Building a superpotential for a sum of two powers, one function at a time

In the continuum in three dimensions, H = −∇² + V(r) (ħ = 1, mass ½), with V(r) = r^(3/2) + 0.2√r. Bound the lowest level E with ℓ = 3 and with ℓ = 6 by factorizing H. Errors are relative to the kinetic energy.

Bounds are rounded outwards (lower ones down, upper ones up). Errors come from the printed numbers, unless stated otherwise; those marked "under" are worst cases, rounded up.

For ℓ = 3 and any φ(r), let A = d/dr − 4/r + φ. On reduced radial functions H = A†A + L, where L = V + φ′ + 8φ/r − φ², so E ≥ inf L (Barta), as A†A ≥ 0. If the solution of Au = 0 has a finite norm and energy, it gives the upper bound ⟨L⟩. Maximizing inf L is a convex problem. Of 34 candidate terms, each step adds the one that does best and can be rounded and proved in interval arithmetic, with near ties going to the shorter formula. A few of the others, picked by rank, are compared with it, using unrounded and uncertified optima. The tables give each step's bounds, L at a few radii, and the time to round and prove the lower bound. Errors are measured from the middle of the node count's interval.

1. Alone, r^(3/4) leaves an error of 2.7%. Using r e^(−0.1r) instead would make it about the same, and using r/√(25 + r²) instead would make it 1.8 times as large. With φ = 0.88r^(3/4), L = 7.7/r^(1/4) + 0.2√r + 0.2256r^(3/2) ≥ 7.331, tightest at r ≈ 2.5. Here u = r⁴ exp(−88r^(7/4)/175).
2. Adding r/√(100 + r²) removes 97% of the error. That gain would be 93% as large with r/(4 + r²), under 1% with √(5 + r) and under 1% with a constant. With φ = 0.34r^(3/4) + 4.369r/√(100 + r²), L = 2.975/r^(1/4) + 0.2√r + 0.8844r^(3/2) + 39.321/√(100 + r²) − 2.97092r^(7/4)/√(100 + r²) − 19.088161r²/(100 + r²) − 4.369r²/(100 + r²)^(3/2) ≥ 7.4111, tightest at r ≈ 2.0. Here u = r⁴ exp(−34r^(7/4)/175 − 4.369√(100 + r²)).
3. Adding r/√(0.25 + r²) removes 75% of the error. That gain would be 74% as large with r/(0.25 + r²), under 1% with √(5 + r) and under 1% with 1/r. With φ = 0.73r^(3/4) + 1.856r/√(100 + r²) − 0.17r/√(0.25 + r²), φ′ = 0.5475/r^(1/4) + 185.6/(100 + r²)^(3/2) − 0.34/(1 + 4r²)^(3/2) and L ≥ 7.41301, tightest at r ≈ 1.6 and 2.9.
4. Adding r/√(4 + r²) removes 92% of the error. That gain would be 99% as large with r e^(−0.5r). With φ = 0.97r^(3/4) + 0.3786r/√(100 + r²) − 0.24772r/√(0.25 + r²) − 0.05425r/√(4 + r²), φ′ = 0.7275/r^(1/4) + 37.86/(100 + r²)^(3/2) − 0.49544/(1 + 4r²)^(3/2) − 0.217/(4 + r²)^(3/2) and L ≥ 7.4136, tightest at r ≈ 1.3 and 2.3.

A validated node count gives 7.41364891 < E < 7.41364893, with a kinetic energy near 3.09.
step | lower | error | upper | error | L(1) | L(1.9) | L(2.5) | L(3.1) | L(4) | time
1 | 7.331 | 2.7% | 7.4163 | 0.086% | 8.126 | 7.425 | 7.332 | 7.386 | 7.650 | 10 ms
2 | 7.4111 | 0.082% | 7.4136567 | 0.00025% | 7.4831 | 7.4114 | 7.4124 | 7.4118 | 7.4201 | 30 ms
3 | 7.41301 | 0.021% | 7.4136503 | 0.000045% | 7.41935 | 7.41316 | 7.41321 | 7.41315 | 7.42166 | 70 ms
4 | 7.4136 | 0.0016% | 7.413648948 | under 2×10⁻⁶% | 7.41542 | 7.413635 | 7.413606 | 7.413622 | 7.413719 | 0.1 s

Refitting without one term multiplies the final unrounded error by 50 (r^(3/4)), 150 (r/√(100 + r²)), 38 (r/√(0.25 + r²)) and 13 (r/√(4 + r²)). At step 4 the dual optimum (uncertified), the lowest-energy distribution that these terms can't rule out, puts probabilities 0.10, 0.66 and 0.24 at r ≈ 1.35, 2.31 and 3.46. Its ⟨r⟩ ≈ 2.49 and ⟨V⟩ ≈ 4.33 compare with the true 2.49 and 4.33.

For ℓ = 6, L = V + φ′ + 14φ/r − φ².

1. Alone, r^(3/4) leaves an error of 1.6%. Using r/√(25 + r²) instead would make it 1.5 times as large, and using r e^(−0.1r) instead would make it 1.7 times as large. With φ = 0.87r^(3/4), L = 12.8325/r^(1/4) + 0.2√r + 0.2431r^(3/2) ≥ 11.341, tightest at r ≈ 3.3. Here u = r⁷ exp(−87r^(7/4)/175).
2. Adding r/(4 + r²) removes 98% of the error. That gain would be 99% as large with r e^(−0.5r). With φ = 0.954r^(3/4) − 0.937r/(4 + r²), L = 14.0715/r^(1/4) + 0.2√r + 0.089884r^(3/2) − 14.055/(4 + r²) + 1.787796r^(7/4)/(4 + r²) + 0.996031r²/(4 + r²)² ≥ 11.4169, tightest at r ≈ 3.7. Here u = r⁷ (4 + r²)^(0.4685) exp(−477r^(7/4)/875).
3. Adding r/√(1 + r²) removes 61% of the error. That gain would be 60% as large with r e^(−0.01r²). With φ = r^(3/4) − 0.34r/(4 + r²) − 0.25564r/√(1 + r²), L = 14.75/r^(1/4) + 0.2√r − 3.8346/√(1 + r²) + 0.51128r^(7/4)/√(1 + r²) − 0.0653518096r²/(1 + r²) − 5.1/(4 + r²) + 0.68r^(7/4)/(4 + r²) + 0.25564r²/(1 + r²)^(3/2) − 0.1738352r²/((4 + r²)√(1 + r²)) + 0.5644r²/(4 + r²)² ≥ 11.41801, tightest at r ≈ 2.6 and 3.8.

A validated node count gives 11.41871714 < E < 11.41871716, with a kinetic energy near 4.79.
step | lower | error | upper | error | L(2) | L(2.7) | L(3.3) | L(4) | L(5) | time
1 | 11.341 | 1.6% | 11.4213 | 0.054% | 11.761 | 11.418 | 11.342 | 11.419 | 11.747 | 9 ms
2 | 11.4169 | 0.038% | 11.4187229 | 0.00012% | 11.4268 | 11.4174 | 11.4175 | 11.4175 | 11.4379 | 30 ms
3 | 11.41801 | 0.015% | 11.4187182 | 0.000022% | 11.42426 | 11.41811 | 11.41834 | 11.41810 | 11.42439 | 60 ms

At step 3 the dual optimum (uncertified), the lowest-energy distribution that these terms can't rule out, puts probabilities 0.378 and 0.622 at r ≈ 2.58 and 3.84. Its ⟨r⟩ ≈ 3.36 and ⟨V⟩ ≈ 6.61 compare with the true 3.37 and 6.63.

These factorizations alone put the excitation energy between 4.00436 and 4.00512.